A quantum dot of 14 unit cubes in three layers

Layer 1:
· · · · · ·
· · A · · ·
B C D · · ·

Layer 2:
· · · · · ·
· · E F · ·
· · G H I J

Layer 3:
· · · K · ·
· · · L · ·
· · · M N ·

Layers are stacked along z, with x to the right and y up the page. Bound the lowest eigenvalue λ of the continuum −∇² in the union of A to N, with ψ = 0 on its surface. Then bound the probabilities of some well-occupied cubes.

Bounds, including those on probabilities, are rounded outwards (lower ones down, upper ones up). Gaps and the probabilities' ranges come from the printed bounds.

Enlarging the dot lowers λ, so the enclosing 6×3×3 box gives λ ≥ π²(1/36 + 1/9 + 1/9) ≥ 2.467. The ball of the same volume 14, with a radius just under 1.4952, lies lower too (Faber–Krahn), so λ ≥ π²/1.4952² ≥ 4.414. Along a wall-to-wall chord of length ℓ, the kinetic energy is at least π²/ℓ² per unit probability. Summed over the axis-parallel chords through a point, 1/ℓ² is 1/16 + 1/4 + 1/4 = 9/16 in G and H; 1/9 + 1/4 + 1/4 = 11/18 in D and M; 1/4 + 1/4 + 1/4 = 3/4 in E and F; 1/16 + 1/4 + 1 = 21/16 in I; 1/9 + 1/4 + 1 = 49/36 in L; 1/4 + 1/4 + 1 = 3/2 in A and N; and no less in B, C, J and K. So λ ≥ 9π²/16 ≥ 5.551.

A plane section, which costs at least its own lowest level (certified separately), can replace two of the chords. Each cube then pays for its section and for the chord normal to it.

normal | sections and their lower bounds | a cheapest cube | λ ≥
x | FHKLM 4.69; ADEG 4.93; IN 12.33; B, C, J 19.73 | H: 4.69 + π²/16 | 5.30
y | BCDGHIJMN 4.46; AEFL 8.58; K 19.73 | M: 4.46 + π²/9 | 5.55
z | EFGHIJ 4.69; ABCD, KLMN 9.35 | E: 4.69 + π²/4 | 7.15

The inscribed 1×2×2 box ADEG gives λ ≤ 3π²/2 ≤ 14.81. A better trial state mixes the normalized ground states of four boxes, each extended by zero: u₁ on ADEG (1×2×2, level 14.81), u₂ on EFGH (2×2×1, level 14.81), u₃ on FHLM (1×2×2, level 14.81) and u₄ on HIMN (2×1×2, level 14.81). Where they overlap, (∫uᵢuⱼ, ∫∇uᵢ·∇uⱼ) is (0.360, 2.67) for u₁u₂, u₂u₃ and u₃u₄; (0.114, 0.283) for u₂u₄. These are rounded to the safe side, and ψ = 5u₁ + 10u₂ + 9u₃ + 8u₄ has ∫ψ² ≥ 440.88 and ∫|∇ψ|² ≤ 5176.06, so λ ≤ 11.75.

Hersch's method gives each shared face its own number p, and adds p∫ψ² over that face to the energy on one side and −p∫ψ² on the other, which changes nothing in total. Each cube then separates into intervals with these Robin coefficients at their ends (∞ at walls), and λ is at least the lowest cube's level. The table gives each interval's two coefficients and its ground state, with rounded constants and coordinates measured within the cube, and adds up the exact levels, each rounded down.

cube | x ends: ground state | y | z | level ≥
A | (∞, ∞): sin(πx) | (−0.5, ∞): sin(1.17(1−y)) | (∞, −1.6): sinh(1.43z) | 9.86 + 1.35 − 2.04 = 9.17
B | (∞, −3.3): sinh(3.29x) | (∞, ∞): sin(πy) | (∞, ∞): sin(πz) | −10.83 + 9.86 + 9.86 = 8.89
C | (3.3, −3.2): sinh(3.20x + 2.1) | (∞, ∞): sin(πy) | (∞, ∞): sin(πz) | −10.24 + 9.86 + 9.86 = 9.48
D | (3.2, ∞): sin(2.48(1−x)) | (∞, 0.5): sin(1.84y) | (∞, −1.2): sinh(0.790z) | 6.15 + 3.37 − 0.63 = 8.89
E | (∞, −0.4): sin(1.26x) | (0, ∞): cos(πy/2) | (1.6, ∞): sin(2.20(1−z)) | 1.59 + 2.46 + 4.83 = 8.88
F | (0.4, ∞): sin(1.79(1−x)) | (−0.5, ∞): sin(1.17(1−y)) | (∞, 1.2): sin(2.09z) | 3.20 + 1.35 + 4.37 = 8.92
G | (∞, −0.2): sin(1.43x) | (∞, 0): sin(πy/2) | (1.2, ∞): sin(2.09(1−z)) | 2.05 + 2.46 + 4.37 = 8.88
H | (0.2, 1.9): sin(1.18(1−x) + 0.56) | (∞, 0.5): sin(1.84y) | (∞, 1): sin(2.03z) | 1.39 + 3.37 + 4.11 = 8.87
I | (−1.9, 3.3): sinh(1.88(1−x) + 0.65) | (∞, ∞): sin(πy) | (∞, 0.1): sin(1.63z) | −3.52 + 9.86 + 2.66 = 9.00
J | (−3.3, ∞): sinh(3.29(1−x)) | (∞, ∞): sin(πy) | (∞, ∞): sin(πz) | −10.83 + 9.86 + 9.86 = 8.89
K | (∞, ∞): sin(πx) | (−3.3, ∞): sinh(3.29(1−y)) | (∞, ∞): sin(πz) | 9.86 − 10.83 + 9.86 = 8.89
L | (∞, ∞): sin(πx) | (−0.8, 3.3): sinh(0.277(1−y) + 0.084) | (−1.2, ∞): sinh(0.790(1−z)) | 9.86 − 0.08 − 0.63 = 9.15
M | (∞, 1.9): sin(2.27x) | (∞, 0.8): sin(1.96y) | (−1, ∞): (1−z) | 5.14 + 3.83 = 8.97
N | (−1.9, ∞): sinh(1.80(1−x)) | (∞, ∞): sin(πy) | (−0.1, ∞): sin(1.50(1−z)) | −3.24 + 9.86 + 2.26 = 8.88

Hence λ ≥ 8.87, set by H, which beats the planes' 7.15. Subdividing tightens this. Each row below uses the optimal p on its grid for the lower bound, and Rayleigh–Ritz with piecewise triquadratic functions for the upper one. Graded parts grow as 1:3:5 from both ends.

parts per side | numbers p | functions | lower | upper | gap/upper | time
1 | 17 | 35 | 8.94 | 10.72 | 17% | 10 ms
2 equal | 236 | 543 | 9.58 | 10.54 | 9.1% | 40 ms
4 equal | 2288 | 5663 | 10.00 | 10.45 | 4.3% | 0.5 s
4 graded | 2288 | 5663 | 10.09 | 10.43 | 3.3% | 0.6 s
6 graded | 8172 | 20735 | 10.24 | 10.41 | 1.6% | 4.3 s

Add a potential ±v where the ground state has probability P. As a trial state it gives λ(±v) ≤ λ ± vP, so with λ ≤ 10.41, Hersch's lower bounds on λ(+v) and λ(−v) confine P.

place | v | λ(+v) ≥ | λ(−v) ≥ | proved range of P | best trial state
H | 5 | 11.11 | 8.19 | 14.0% to 44.4% | 29.1%
F | 5 | 10.76 | 8.81 | 7.0% to 32.0% | 18.1%
G | 5 | 10.51 | 9.00 | 2.0% to 28.2% | 12.4%